Proving Temple's hypothesis for ¹A₁, ³B₂ and ¹B₂ in Li₂⁴⁺ beside a charge −1 (equilateral triangle, R = 1.25 bohr)

Two electrons move in the continuum around fixed point charges: Li(1), Li(2) and X form an equilateral triangle of side R, where R = 1.25. In atomic units Ĥ = h₁ + h₂ + 1/r₁₂, with h = −∇²/2 − 3/r_Li(1) − 3/r_Li(2) + 1/r_X. Energies omit the Coulomb energy among the centres, −2·3/1.25 + 9/1.25 = 2.4. The point group is C2v, with Li(1) at (0, 0.63, −0.15), Li(2) at (0, −0.63, −0.15) and X at (0, 0, 0.93). In each of the sectors ¹A₁ (totally symmetric), ³B₂ (transforming like y) and ¹B₂, the levels are E₀ ≤ E₁ ≤ …, with each multiplet counted once. How much repulsion must a bound on E₁ keep for Temple's inequality to bound E₀?

Bounds are rounded outwards (lower ones and ρ down, upper ones up). Gaps and widths come from the printed numbers, and the gaps are rounded up.

For a normalized ψ of K symmetrized correlated Gaussians, λ = ⟨Ĥ⟩ is an upper bound and r = (Ĥ − λ)ψ is the residual. If λ < ρ ≤ E₁, then (Ĥ − E₀)(Ĥ − ρ) ≥ 0, which gives Temple's E₀ ≥ λ − ‖r‖²/(ρ − λ). Even with half its kinetic energy, h is certified to stay above −11.8. So with T the electrons' kinetic energy and any s > 0, Ĥ + c ≥ (T + s)/2 for c = 23.6 + s/2. Dividing the product by Ĥ + c discounts the residual's short wavelengths, and gives the weighted bound E₀ ≥ λ − μ(ρ + c)/(ρ − λ) for a certified μ ≥ 2⟨r|(T + s)⁻¹|r⟩. Both norms are rounded up far enough to cover the rounding of λ.

The states of h below −0.66 are counted by the eigenvalues above 1 of its Birman–Schwinger kernel. Expanding that in 1950 Sturmians, with a bound on the rest, shows that eigenvalue number 30 is at most 0.972, so there are only 29: 12×a₁ + 7×b₂ + 7×b₁ + 3×a₂. Gaussian orbitals |i⟩ approximate those, and 3×a₁ + 2×b₂ + a₂ + b₁ more, marked °, allow for correlation. Bounds on their residuals prove h ≥ Σ eᵢ|i⟩⟨i| − 0.66(1 − P), where P projects on all 36. These are the main ones used below, with their radius about the centre of |charge|, their mean inverse distance from each kind of centre (which shows where they sit) and their e:

orbital | √⟨r²⟩ | ⟨1/r_Li(1)⟩ | ⟨1/r_X⟩ | e
1a₁ | 0.781 | 1.89 | 0.81 | −6.557
1b₂ | 0.883 | 2.02 | 0.77 | −5.522
2a₁ | 1.53 | 0.85 | 0.61 | −2.487
2b₂ | 2.3 | 0.65 | 0.43 | −1.771
4a₁ | 1.7 | 0.84 | 0.70 | −1.770
3b₂ | 2.1 | 0.61 | 0.56 | −1.477
8a₁ | 3.7 | 0.42 | 0.36 | −0.940
4b₂ | 4.3 | 0.34 | 0.26 | −0.914
14a₁° | 1.9 | 1.65 | 0.77 | −0.244
8b₂° | 2.1 | 1.47 | 0.59 | −0.144

Without repulsion a configuration has its bare energy, the sum of its e. A state with an electron outside P is only known to lie above −6.557 − 0.66 = −7.217, a ceiling on every bound from these orbitals. Bazley's projection restores part of the repulsion: by Cauchy–Schwarz, 1/r₁₂ is at least the operator that is (Q r₁₂ Q)⁻¹ on a set Q of configurations and 0 elsewhere, so that replacement lowers every level. A bound is set either by an eigenvalue of the matrix inside Q or by something left outside. Q starts from the lowest two configurations. Each later step adds the lowest one outside if that holds the bound down, and otherwise the one that gains most at that step. The first few give a certificate: with their bare energies D on a diagonal and a rounded matrix M ≥ Q r₁₂ Q, completing squares in D + M⁻¹ − x leaves as many negative ones as there are eigenvalues below x. That is done with the exact M⁻¹ and shown rounded, without terms under 0.0005, and rounding M and x can leave it a little below the table's row for the same configurations. The conclusions use each table's last row, and not these short certificates. Each table also shows how far below λ the two bounds on E₀ fall with that ρ, rounded up.

¹A₁ has 15·16/2 (a₁⊗a₁) + 9·10/2 (b₂⊗b₂) + 8·9/2 (b₁⊗b₁) + 4·5/2 (a₂⊗a₂) = 211 configurations. With K = 256 (82 s), λ = −11.8765007, ‖r‖² = 0.329, s = 5, c = 26.1 and μ = 2.46×10⁻⁶.

added to Q | its bare energy | ρ set by | ρ | ρ − λ | Temple gap | weighted gap
nothing |  | (1b₂)² | −11.044 | 0.8325007 | 0.396 | 0.0000445
(1a₁)² | −6.557 − 6.557 = −13.114 | (1b₂)² | −11.044 | 0.8325007 | 0.396 | 0.0000445
(1b₂)² | −5.522 − 5.522 = −11.044 | Q's matrix | −9.955 | 1.9215007 | 0.172 | 0.0000207
1b₂ 2b₂ | −5.522 − 1.771 = −7.293 | Q's matrix | −9.935 | 1.9415007 | 0.170 | 0.0000205
1a₁ 4a₁ | −6.557 − 1.770 = −8.327 | Q's matrix | −9.920 | 1.9565007 | 0.169 | 0.0000204
1a₁ 14a₁° | −6.557 − 0.244 = −6.801 | Q's matrix | −9.905 | 1.9715007 | 0.167 | 0.0000203
1a₁ 8a₁ | −6.557 − 0.940 = −7.497 | Q's matrix | −9.890 | 1.9865007 | 0.166 | 0.0000201
all 211 |  | Q's matrix | −9.771 | 2.1055007 | 0.157 | 0.0000191

Dropping the repulsion already gives ρ > λ. For the first three, with x = −9.937:

rows of M | rows of M⁻¹, to four decimals | diagonal of D + M⁻¹ − x
0.972  −0.332  −0.009 | 1.1518  0.3590  0.0383 | −2.0252
−0.332  1.087  −0.204 | 0.3590  1.0483  0.0995 | −0.0587
−0.009  −0.204  2.181 | 0.0383  0.0995  0.4680 | 3.1120

The quadratic form is about 3.112(v₃ + 0.012v₁ + 0.032v₂)² − 2.026(v₁ − 0.177v₂)² + 0.0013v₂². Outside Q nothing is below 1a₁ 2a₁ at −9.044, so E₁ ≥ −9.937, against the table's −9.935.

³B₂ has 15·9 (a₁⊗b₂) + 8·4 (b₁⊗a₂) = 167 configurations. With K = 128 (24 s), λ = −11.2722680, ‖r‖² = 0.476, s = 5, c = 26.1 and μ = 6.12×10⁻⁶.

added to Q | its bare energy | ρ set by | ρ | ρ − λ | Temple gap | weighted gap
nothing |  | 1a₁ 2b₂ | −8.328 | 2.9442680 | 0.162 | 0.0000370
1a₁ 1b₂ | −6.557 − 5.522 = −12.079 | 1a₁ 2b₂ | −8.328 | 2.9442680 | 0.162 | 0.0000370
1a₁ 2b₂ | −6.557 − 1.771 = −8.328 | 1a₁ 3b₂ | −8.034 | 3.2382680 | 0.147 | 0.0000342
1a₁ 3b₂ | −6.557 − 1.477 = −8.034 | 1b₂ 2a₁ | −8.009 | 3.2632680 | 0.146 | 0.0000340
1b₂ 2a₁ | −5.522 − 2.487 = −8.009 | Q's matrix | −7.867 | 3.4052680 | 0.140 | 0.0000328
1a₁ 4b₂ | −6.557 − 0.914 = −7.471 | Q's matrix | −7.858 | 3.4142680 | 0.140 | 0.0000327
1a₁ 8b₂° | −6.557 − 0.144 = −6.701 | Q's matrix | −7.847 | 3.4252680 | 0.139 | 0.0000327
all 167 |  | Q's matrix | −7.829 | 3.4432680 | 0.139 | 0.0000325

Dropping the repulsion already gives ρ > λ. For the first three, with x = −7.867:

rows of M | rows of M⁻¹, to four decimals | diagonal of D + M⁻¹ − x
1.368  −0.145  0.038 | 0.7364  0.0485  −0.0113 | −3.4756
−0.145  2.183  −0.090 | 0.0485  0.4621  0.0190 | 0.0011
0.038  −0.090  2.091 | −0.0113  0.0190  0.4793 | 0.3123

The quadratic form is about −3.476(v₁ − 0.014v₂ + 0.003v₃)² + 0.312(v₃ + 0.060v₂)² + 0.0006v₂². Outside Q nothing is below 1b₂ 2a₁ at −8.009, so E₁ ≥ −8.009.

¹B₂ has 15·9 (a₁⊗b₂) + 8·4 (b₁⊗a₂) = 167 configurations. With K = 256 (83 s), λ = −10.2811754, ‖r‖² = 0.309, s = 5, c = 26.1 and μ = 3.13×10⁻⁶.

added to Q | its bare energy | ρ set by | ρ | ρ − λ | Temple gap | weighted gap
nothing |  | 1a₁ 2b₂ | −8.328 | 1.9531754 | 0.159 | 0.0000285
1a₁ 1b₂ | −6.557 − 5.522 = −12.079 | 1a₁ 2b₂ | −8.328 | 1.9531754 | 0.159 | 0.0000285
1a₁ 2b₂ | −6.557 − 1.771 = −8.328 | 1a₁ 3b₂ | −8.034 | 2.2471754 | 0.138 | 0.0000252
1a₁ 3b₂ | −6.557 − 1.477 = −8.034 | 1b₂ 2a₁ | −8.009 | 2.2721754 | 0.136 | 0.0000250
1b₂ 2a₁ | −5.522 − 2.487 = −8.009 | Q's matrix | −7.858 | 2.4231754 | 0.128 | 0.0000236
1a₁ 4b₂ | −6.557 − 0.914 = −7.471 | Q's matrix | −7.847 | 2.4341754 | 0.127 | 0.0000235
1a₁ 8b₂° | −6.557 − 0.144 = −6.701 | Q's matrix | −7.834 | 2.4471754 | 0.127 | 0.0000234
all 167 |  | Q's matrix | −7.810 | 2.4711754 | 0.126 | 0.0000232

Dropping the repulsion already gives ρ > λ. For the first three, with x = −7.857:

rows of M | rows of M⁻¹, to four decimals | diagonal of D + M⁻¹ − x
0.704  −0.158  0.041 | 1.4452  0.1042  −0.0239 | −2.7768
−0.158  2.171  −0.091 | 0.1042  0.4690  0.0185 | −0.0020
0.041  −0.091  2.080 | −0.0239  0.0185  0.4820 | 0.3050

The quadratic form is about −2.777(v₁ − 0.038v₂ + 0.009v₃)² + 0.305(v₃ + 0.058v₂)² + 0.0009v₂². Outside Q nothing is below 1b₂ 2a₁ at −8.009, so E₁ ≥ −8.009.

Below, E₀ is enclosed by λ and the smallest gap. Separate Ritz calculations bound E₁ from above. The width of E₀'s enclosure is given relative to the ionization energy (the ion's ground energy, from a separate trial function, less this level's upper bound: −6.553 + 11.876 = 5.323 for ¹A₁, −6.553 + 11.272 = 4.719 for ³B₂, −6.553 + 10.281 = 3.728 for ¹B₂).

sector | leading configurations of E₀ → E₁ (uncertified) | E₀ | width | E₁ | E₁ − E₀
¹A₁ | (1a₁)² (94%) → (1b₂)² (91%) | [−11.8765198, −11.8765007] | 0.00036% | [−9.771, −9.636] | [2.105, 2.241]
³B₂ | 1a₁ 1b₂ (over 99%) → 1a₁ 2b₂ (95%) | [−11.2723005, −11.2722680] | 0.00069% | [−7.829, −7.811] | [3.443, 3.462]
¹B₂ | 1a₁ 1b₂ (97%) → 1a₁ 2b₂ (90%) | [−10.2811986, −10.2811754] | 0.00062% | [−7.81, −7.780] | [2.471, 2.502]

The second Ritz value of ψ's Gaussians, −7.691 in ³B₂ and −7.734 in ¹B₂, is above E₁ and would be a false ρ. The lowest triplet is ³B₂, as the same methods give ³B₁ ≥ −8.404, ³A₁ ≥ −8.350 and ³A₂ ≥ −7.599.